One electron on the bare nuclei of C₂H₆O₂S (SMILES CS(C)(=O)=O)

The 11 nuclei of C₂H₆O₂S are fixed by this idealized Z-matrix, in bohr and degrees:
C1
S2 C1 3.35
C3 S2 3.35 C1 103
O4 S2 2.75 C1 108 C3 114
O5 S2 2.75 C1 108 C3 −114
H6 C1 2.05 S2 108 C3 180
H7 C1 2.05 S2 109 C3 −60
H8 C1 2.05 S2 109 C3 60
H9 C3 2.05 S2 108 C1 180
H10 C3 2.05 S2 109 C1 −60
H11 C3 2.05 S2 109 C1 60
One nonrelativistic electron in ℝ³ has H = −½Δ − Σ Zᵢ/rᵢ in atomic units. We enclose the deepest levels of this ion, C₂H₆O₂S⁴⁹⁺.

Bounds are rounded outwards (lower ones down, upper ones up). Percentages come from the printed numbers.

Near a nucleus Z, the other 10 attract by Φ + U₁ + U₂ + …, where the multipole Uₗ has the angular mean square (Mₗrˡ)²/(2l+1), so M₁ is the field. Its 1s level should be near e = −Z²/2 − Φ. Distances are shown rounded, but all sums use them unrounded.
S2: Φ = 2×6/3.35 + 2×8/2.75 + 2×1/4.44 + 4×1/4.46 ≈ 10.748, so e ≈ −138.748. The fields, 1.1 from O4, 1.1 from O5, 0.53 from C1, 0.53 from C3 and 6 more, combine to M₁ = 0.213; M₂ = 0.316 and M₃ = 0.291.

Cutting space into disjoint balls and their exterior, with Neumann conditions, lowers every level. For a nucleus alone in a ball of radius d, the slopes of hydrogen's regular s and p solutions at Zd give floors, in units of Z²: S (d = 0.8) has its first two levels above −0.501×256 and −0.129×256; O (d = 0.6) has no level under −0.509×64; C (d = 0.7) has no level under −0.522×36; H (d = 0.6) has no level under −2.557. In S2's ball the others attract by at most Σ Z/(distance − 0.8) ≈ 2×6/2.55 + 2×8/1.95 + 2×1/3.64 + 4×1/3.66, which rounds up to 14.6. The exterior's potential is harmonic, so it is lowest on some ball's surface. For each ball, here are that attraction, the floors under its first two levels, and the floor under the potential on its surface.
ball | others | first | second | surface
C1, C3 | 14.0 | −32.8 | – | −22.6
S2 | 14.6 | −142.9 | −47.7 | −34.6
O4, O5 | 13.3 | −45.9 | – | −26.7
H7 (the worst H) | 13.8 | −16.4 | – | −15.5
So at most one level lies under ρ = −47.7, set by S2's second level, and the ground energy is at least −142.9, against −1250 for the united atom. The balls tried give no ρ a full hartree above the 1s levels of C and O, so those aren't enclosed.

With that count, Temple's lower bound lies about σ²/(−47.7 − e) under the energy of a trial function with variance σ². A plain 1s has σ² ≈ M₁²/Z² + 9M₂²/2Z⁴ + 45M₃²/Z⁶. The factor 1 + Σ Uₗ(1/(lZ²) + r/((l+1)Z)), over l ≤ L, cancels those multipoles and gains about 9M₁²/4Z⁴ + 15M₂²/2Z⁶ + 525M₃²/8Z⁸.
S2: σ² ≈ 0.213²/256 + 0.316²/14564 + 0.291²/372827 ≈ 0.00018, and with every remainder bounded it is at most 0.00019, costing 0.00019/91.0 = 2.1×10⁻⁶. Polarizing gains 1.6×10⁻⁶ + 4.5×10⁻⁸ + 1.3×10⁻⁹, and leaves σ² ≤ 7.1×10⁻⁶, 2.3×10⁻⁷, 9.0×10⁻¹⁰ for L = 1, 2, 3.

Temple's and Ritz's bounds take 0.1 s of interval arithmetic. The table has the level's enclosure without polarization, its widths before rounding as L grows, and the best enclosure.
level | near | L=0 | widths at L=1, 2, 3 | best | width/Φ
1 | S2 | [−138.7479768, −138.7479747] | 8×10⁻⁸, 3×10⁻⁹, 2×10⁻¹¹ | [−138.747976365, −138.747976364] | 9×10⁻⁹%

To more digits S2's e is in [−138.7479748, −138.7479747], so level 1 lies between 1.56×10⁻⁶ and 1.67×10⁻⁶ below it. The balls' −142.9 was 3.0% too low.